Closed walks for free fermions on a graph of nine sites and nine bonds

Each site has one fermion mode, and the number of particles is free. Enclose the lowest eigenvalue E₀ of
  (a) H = (−c₁†c₂ − c₂†c₃ − c₂†c₄ − c₃†c₅ − c₄†c₆ − c₄†c₇ − c₅†c₈ − c₇†c₈ − c₇†c₉ + h.c.)
  (b) H = (−3c₁†c₂ − 2c₂†c₃ − 2c₂†c₄ − 2c₃†c₅ − 3c₄†c₆ − 2c₄†c₇ − 2c₅†c₈ − 2c₇†c₈ − 3c₇†c₉ + h.c.) + c₁†c₁ − c₂†c₂ + c₃†c₃ − c₄†c₄ − c₅†c₅ − c₆†c₆ − c₇†c₇ + c₈†c₈ + c₉†c₉

Bounds, including intermediate ones, are rounded outwards (lower ones down, upper ones up). Percentages come from the rounded numbers as printed.

(a) Let T be the one-particle matrix. Filling its negative levels gives E₀ = (tr T − S)/2, with S = tr |T|. S is bounded through the traces of powers of T, which are sums over closed walks. Here tr T = 0. Applied to each site's unit vector, T, T² and T³ give
  site 1 (and 9, in another order): (0, −1, 0, 0, 0, 0, 0, 0, 0), (1, 0, 1, 1, 0, 0, 0, 0, 0), (0, −3, 0, 0, −1, −1, −1, 0, 0)
  site 2 (and 7): (−1, 0, −1, −1, 0, 0, 0, 0, 0), (0, 3, 0, 0, 1, 1, 1, 0, 0), (−3, 0, −4, −5, 0, 0, 0, −2, −1)
  site 3 (and 8): (0, −1, 0, 0, −1, 0, 0, 0, 0), (1, 0, 2, 1, 0, 0, 0, 1, 0), (0, −4, 0, 0, −3, −1, −2, 0, 0)
  site 4: (0, −1, 0, 0, 0, −1, −1, 0, 0), (1, 0, 1, 3, 0, 0, 0, 1, 1), (0, −5, 0, 0, −2, −3, −5, 0, 0)
  site 5: (0, 0, −1, 0, 0, 0, 0, −1, 0), (0, 1, 0, 0, 2, 0, 1, 0, 0), (−1, 0, −3, −2, 0, 0, 0, −3, −1)
  site 6: (0, 0, 0, −1, 0, 0, 0, 0, 0), (0, 1, 0, 0, 0, 1, 1, 0, 0), (−1, 0, −1, −3, 0, 0, 0, −1, −1)
Their squared norms add up to tr T² = 2 + 2·3 + 2·2 + 3 + 2 + 1 = 18, tr T⁴ = 2·3 + 2·12 + 2·7 + 13 + 6 + 3 = 66 and tr T⁶ = 2·12 + 2·55 + 2·30 + 63 + 24 + 13 = 294. By Hölder's inequality, √((tr T²)³/tr T⁴) ≤ S ≤ √(n tr T²) for n sites. That is √(18³/66) ≤ S ≤ √(9·18), or 9.4001 ≤ S ≤ 12.7280.

By the rows' sums of absolute values, every level has a size x between 0 and 3. Sum over the levels a polynomial that is nonnegative there, and whose only odd power is x:
  (2x − 3)²(3 − x)(x + 6) = −4x⁴ + 99x² − 243x + 162, so S ≤ (−4·66 + 99·18 + 162·9)/243 = 992/81 ≤ 12.2470
  (x² − 3x + 2)²(x² + 6x + 11) = x⁶ − 12x⁴ + 75x² − 108x + 44, so S ≤ (294 − 12·66 + 75·18 + 44·9)/108 = 104/9 ≤ 11.5556
  x(x − 2)²(3 − x)(7x² + 49x + 100) = −7x⁶ + 131x⁴ − 1012x² + 1200x, so S ≥ (7·294 − 131·66 + 1012·18)/1200 = 9.69
Finally, E₀ = −S/2.

Hence −5.7778 ≤ E₀ ≤ −4.845, a gap of 19% of the upper bound's depth below the spectrum's mean (at 0). Numerically (uncertified) E₀ ≈ −5.4457, so the upper bound has 64% of the slack.

(b) Here tr T = −1. Applied to each site's unit vector, T, T² and T³ give
  site 1 (and 9): (1, −3, 0, 0, 0, 0, 0, 0, 0), (10, 0, 6, 6, 0, 0, 0, 0, 0), (10, −54, 6, −6, −12, −18, −12, 0, 0)
  site 2 (and 7): (−3, −1, −2, −2, 0, 0, 0, 0, 0), (0, 18, 0, 4, 4, 6, 4, 0, 0), (−54, −26, −44, −66, −4, −18, −12, −16, −12)
  site 3 (and 8): (0, −2, 1, 0, −2, 0, 0, 0, 0), (6, 0, 9, 4, 0, 0, 0, 4, 0), (6, −44, 9, −4, −26, −12, −16, 4, 0)
  site 4: (0, −2, 0, −1, 0, −3, −2, 0, 0), (6, 4, 4, 18, 0, 6, 4, 4, 6), (−6, −66, −4, −52, −16, −60, −66, −4, −6)
  site 5: (0, 0, −2, 0, −1, 0, 0, −2, 0), (0, 4, 0, 0, 9, 0, 4, 0, 0), (−12, −4, −26, −16, −9, 0, −4, −26, −12)
  site 6: (0, 0, 0, −3, 0, −1, 0, 0, 0), (0, 6, 0, 6, 0, 10, 6, 0, 0), (−18, −18, −12, −60, 0, −28, −18, −12, −18)
So tr T² = 2·10 + 2·18 + 2·9 + 18 + 9 + 10 = 111, tr T⁴ = 2·172 + 2·408 + 2·149 + 496 + 113 + 208 = 2275 and tr T⁶ = 2·3700 + 2·10768 + 2·3161 + 15376 + 2009 + 5968 = 58611. By Hölder's inequality, √(111³/2275) ≤ S ≤ √(9·111), or 24.5184 ≤ S ≤ 31.6070.

Now x ≤ 8:
  (x − 3)²(8 − x)(x + 14) = −x⁴ + 139x² − 726x + 1008, so S ≤ (−2275 + 139·111 + 1008·9)/726 ≤ 30.6144
  (x² − 8x + 14)²(x² + 16x + 78) = x⁶ − 86x⁴ + 3788x² − 14336x + 15288, so S ≤ (58611 − 86·2275 + 3788·111 + 15288·9)/14336 ≤ 29.3681
  x(x − 4)²(8 − x)(x² + 16x + 72) = −x⁶ + 104x⁴ − 3712x² + 9216x, so S ≥ (58611 − 104·2275 + 3712·111)/9216 ≥ 25.3952
Finally, E₀ = (−1 − S)/2.

Hence −15.1841 ≤ E₀ ≤ −13.1976, a gap of 16% of the upper bound's depth below the spectrum's mean (at −1/2). Numerically E₀ ≈ −14.8859, so the upper bound has 85% of the slack.